Sums of squares for the gap of a qutrit chain with a matrix-product ground state

On an infinite chain with the states |0⟩, |1⟩, |2⟩, Ω has amplitudes ⋯A(s₁)A(s₂)⋯, where
A(0) = [[0,1,0], [0,0,−1], [0,0,0]]
A(1) = [[2,0,0], [0,−1,0], [0,0,−1]]
A(2) = [[0,0,0], [2,0,0], [0,−2,0]]
In H = Σhᵢ, each h projects 3 adjacent sites on the kernel of their density matrix in Ω. Bound the bulk gap Δ.

All bounds are rounded outwards (lower ones down, upper ones up). The percentage width comes from the printed bounds, as does the percentage after “at least”, which is rounded down.

The entries of A(s₁)A(s₂)A(s₃) give the 3-site states that occur in Ω:
(1,1): −2|012⟩ + 4|021⟩ + 4|102⟩ + 8|111⟩
(1,2): 2|002⟩ + |011⟩ + 2|020⟩ − 2|101⟩ + 4|110⟩
(1,3): |001⟩ + |010⟩ − 2|100⟩
(2,1): 4|022⟩ + 2|112⟩ − 4|121⟩ + 4|202⟩ + 8|211⟩
(2,2): −2|012⟩ − 2|021⟩ − 2|102⟩ − |111⟩ − 2|120⟩ − 2|201⟩ + 4|210⟩
(2,3): −|011⟩ − 2|020⟩ − |101⟩ − |110⟩ − 2|200⟩
(3,1): 4|122⟩ + 4|212⟩ − 8|221⟩
(3,2): −2|112⟩ − 2|121⟩ − 4|202⟩ − 2|211⟩ − 4|220⟩
(3,3): −|111⟩ − 2|120⟩ − 2|201⟩ − 2|210⟩
They span 9 of 27 dimensions. Products of length 2 span all 3×3 matrices and 3 sites have exactly 9 zero-energy states. So on any longer stretch those differ only by their end indices, and Ω is the infinite chain's only one. The range of h, split into the parts P that it does not mix, is the orthogonal complement, spanned by these orthogonal vectors (squared norms in brackets):
P₁: φ₁ = |000⟩ (1)
P₂: φ₂ = |222⟩ (1)
P₃: φ₃ = |001⟩ − |010⟩ (2); φ₄ = |001⟩ + |010⟩ + |100⟩ (3)
P₄: φ₅ = |002⟩ − |020⟩ + |200⟩ (3); φ₆ = 2|011⟩ − |101⟩ − |110⟩ (6); φ₇ = 2|002⟩ + |020⟩ + |101⟩ − |110⟩ − |200⟩ (8); φ₈ = 2|002⟩ − 16|011⟩ + 13|020⟩ − 19|101⟩ − 13|110⟩ + 11|200⟩ (1080)
P₅: φ₉ = |021⟩ − |102⟩ (2); φ₁₀ = |120⟩ − |201⟩ (2); φ₁₁ = 4|012⟩ + |021⟩ + |102⟩ − |120⟩ − |201⟩ + 2|210⟩ (24); φ₁₂ = 28|012⟩ − 41|021⟩ − 41|102⟩ + 48|111⟩ − 3|120⟩ − 3|201⟩ − 18|210⟩ (6792)
P₆: φ₁₃ = |022⟩ − |202⟩ + |220⟩ (3); φ₁₄ = 2|112⟩ − |121⟩ − |211⟩ (6); φ₁₅ = 2|022⟩ + |121⟩ + |202⟩ − |211⟩ − |220⟩ (8); φ₁₆ = 2|022⟩ − 16|112⟩ − 19|121⟩ + 13|202⟩ − 13|211⟩ + 11|220⟩ (1080)
P₇: φ₁₇ = |122⟩ − |212⟩ (2); φ₁₈ = |122⟩ + |212⟩ + |221⟩ (3)

The transfer map E(X) = ΣA(s)XA(s)ᵀ is [[4,1,0], [4,1,1], [0,4,1]] on X₁₁,X₂₂,X₃₃, [[−2,−1], [−4,1]] on X₁₂,X₂₃ (likewise transposed) and −2 on X₁₃ (likewise transposed). From (x + 3)²(x + 2)²(x − 2)²(x³ − 6x² + x + 16) = 0 its top eigenvalue is λ = 5.222, with left eigenvector L = diag(1, 0.3054, 0.07235) and right R = diag(1, 1.222, 1.158). The next in modulus is −3, so the correlation length is 1.80.

Upper bound. Superpose, with phases zˣ = e^(ikx), the states in which site x has B in place of A, where B(0) = 2e₁₁, B(1) = −e₃₂, B(2) = −4e₃₁ in matrix units eᵢⱼ. A term of H feels only the copies with B under it, and each φ with N ≠ 0 contributes (from unrounded λ, L and R, here and below):
φ | N = ⟨φ|BAA + zABA + z²AAB⟩ | tr(N†LNR)/‖φ‖²
φ₁ | −2e₁₃ | 4.63011
φ₃ | (−6+z²)e₁₂ + ze₂₃ | 22.7778 − 7.33006 cos 2k
φ₄ | (2+4z+z²)e₁₂ − ze₂₃ | 8.66959 + 9.77342 cos k + 1.62890 cos 2k
φ₅ | 4e₁₁ + 4e₃₃ | 5.77996
φ₆ | (16−8z−8z²)e₁₁ + (−2z−z²)e₂₂ + (2+z)e₃₃ | 64.3807 − 21.0288 cos k − 42.6667 cos 2k
φ₇ | (8+8z+4z²)e₁₁ − z²e₂₂ + (−4+z)e₃₃ | 18.2246 + 23.9163 cos k + 8.00000 cos 2k
φ₈ | (−120−152z−44z²)e₁₁ + (112z+35z²)e₂₂ + (76+13z)e₃₃ | 41.7365 + 49.0248 cos k + 9.77778 cos 2k
φ₉ | (8z+4z²)e₂₁ + 2e₃₂ | 12.3935 + 9.77342 cos k
φ₁₀ | (−8z−4z²)e₂₁ + (−6+4z+2z²)e₃₂ | 14.6915 + 8.35929 cos k − 1.06059 cos 2k
φ₁₁ | 8ze₂₁ + (−20−4z+2z²)e₃₂ | 2.36115 + 0.530297 cos k − 0.294610 cos 2k
φ₁₂ | (−296z−80z²)e₂₁ + (172−60z−42z²)e₃₂ | 4.68244 + 1.92666 cos k − 0.188009 cos 2k
φ₁₃ | 8e₃₁ | 1.54337
φ₁₄ | (24−4z−8z²)e₃₁ | 7.90977 − 1.54337 cos k − 4.63011 cos 2k
φ₁₅ | (4+8z)e₃₁ | 0.723455 + 0.578764 cos k
φ₁₆ | (148−184z−128z²)e₃₁ | 4.83268 − 0.493021 cos k − 2.53799 cos 2k
The sum 215.34 + 80.818 cos k − 39.301 cos 2k, over λ³tr(LR) = 207.42, is the energy per site: 0.4591 at k = π. Copies 0,1,2,3 sites apart overlap by 0.690, −0.0123, 0.0819, −0.0184, and the Fourier sum of all overlaps is the squared norm per site, 1.002. So Δ ≤ 0.459. The single mode Σₓe^(ikx)(Oₓ − ⟨O⟩)Ω with O = |0⟩⟨1| and k = π gives 0.733. Optimizing B on 1, 2, 3, 4 sites (18, 54, 162, 486 parameters, 1 s) gives Δ ≤ 0.458, 0.457, 0.453, 0.453 at k = π.

A short certificate, checked exactly, is M = 0.5{h₁,h₂} + 0.5{h₂,h₃} + {h₁,h₃} + ΣᵢΣ_P aᵢ(P) Pᵢ ≥ 0, where h = ΣP:
P | a₁, a₂, a₃ | 1 − Σa
P₁ | 0.6, −0.12, 0.31 | 0.21
P₂ | 0.3, −0.1, 0.59 | 0.21
P₃ | 0.05, 0.17, 0.57 | 0.21
P₄ | 0.21, −0.05, 0.63 | 0.21
P₅ | 0.4, 0, 0.39 | 0.21
P₆ | 0.63, −0.05, 0.21 | 0.21
P₇ | 0.55, 0.15, 0.09 | 0.21
The anticommutators have total weight 1 at each distance up to 2, as in H², and farther terms commute and have products ≥ 0. So the translates of M add up to at most H² − 0.21H, and Δ ≥ 0.21.

Lower bounds. Let εₘ be the least nonzero level of m consecutive terms with open ends. Terms more than 2 apart commute, so their products are ≥ 0, and ‖h‖ ≤ 1. Squaring the block and adding its translates, as Knabe did, then gives Δ ≥ (mεₘ − 2²)/(m − 2), which no length below makes positive. More flexibly, a semidefinite program makes Σᵢⱼhᵢhⱼ/(m − |i − j|) − γΣhᵢ/m + Y⊗1 − 1⊗Y ≥ 0 on the block, where Y acts on the excited states of m − 1 terms, within each class of strings that they connect. Over all translates Y cancels and only distant products are missing, so H² ≥ γH and Δ ≥ γ.
m | largest matrix | εₘ ≥ | unknowns in Y | γ | seconds
3 | 51 | 0.5511 | 458 | 0.376 | 0.1
4 | 141 | 0.4596 | 4210 | 0.431 | 18
5 | 393 | 0.4734 | – | not run | 0.5

What mattered at m = 3. Each version of that inequality is limited by a worst block state (uncertified), whose products at distance 0, 1, … add up to about the best γ, in units of its energy. With Y = 0 it has 47, 6, 47% of its energy on successive terms (averaged over degenerate states), whereas Y forces equal shares.
version | % of its energy in the leading parts of h | products by distance | γ
Y = 0 | P₄: 38, P₆: 38, P₅: 19, P₁: 2, the rest: 3 | 1.000, −0.053, −1.224 | none
full | P₄: 34, P₆: 34, P₅: 16, P₃: 7, the rest: 9 | 1.000, 0.129, −0.752 | 0.376
The best trial state puts 2, 2, 8, 34, 12, 34, 8% of its energy in P₁, P₂, P₃, P₄, P₅, P₆, P₇ (averaged over 2 degenerate ones).

So 0.431 ≤ Δ ≤ 0.453, a width of 4.9% of the upper bound. The level ε₅ exceeds Δ by at least 4.5%. A ring of 9 sites has gap 0.607 (uncertified), but these bounds are for the infinite chain.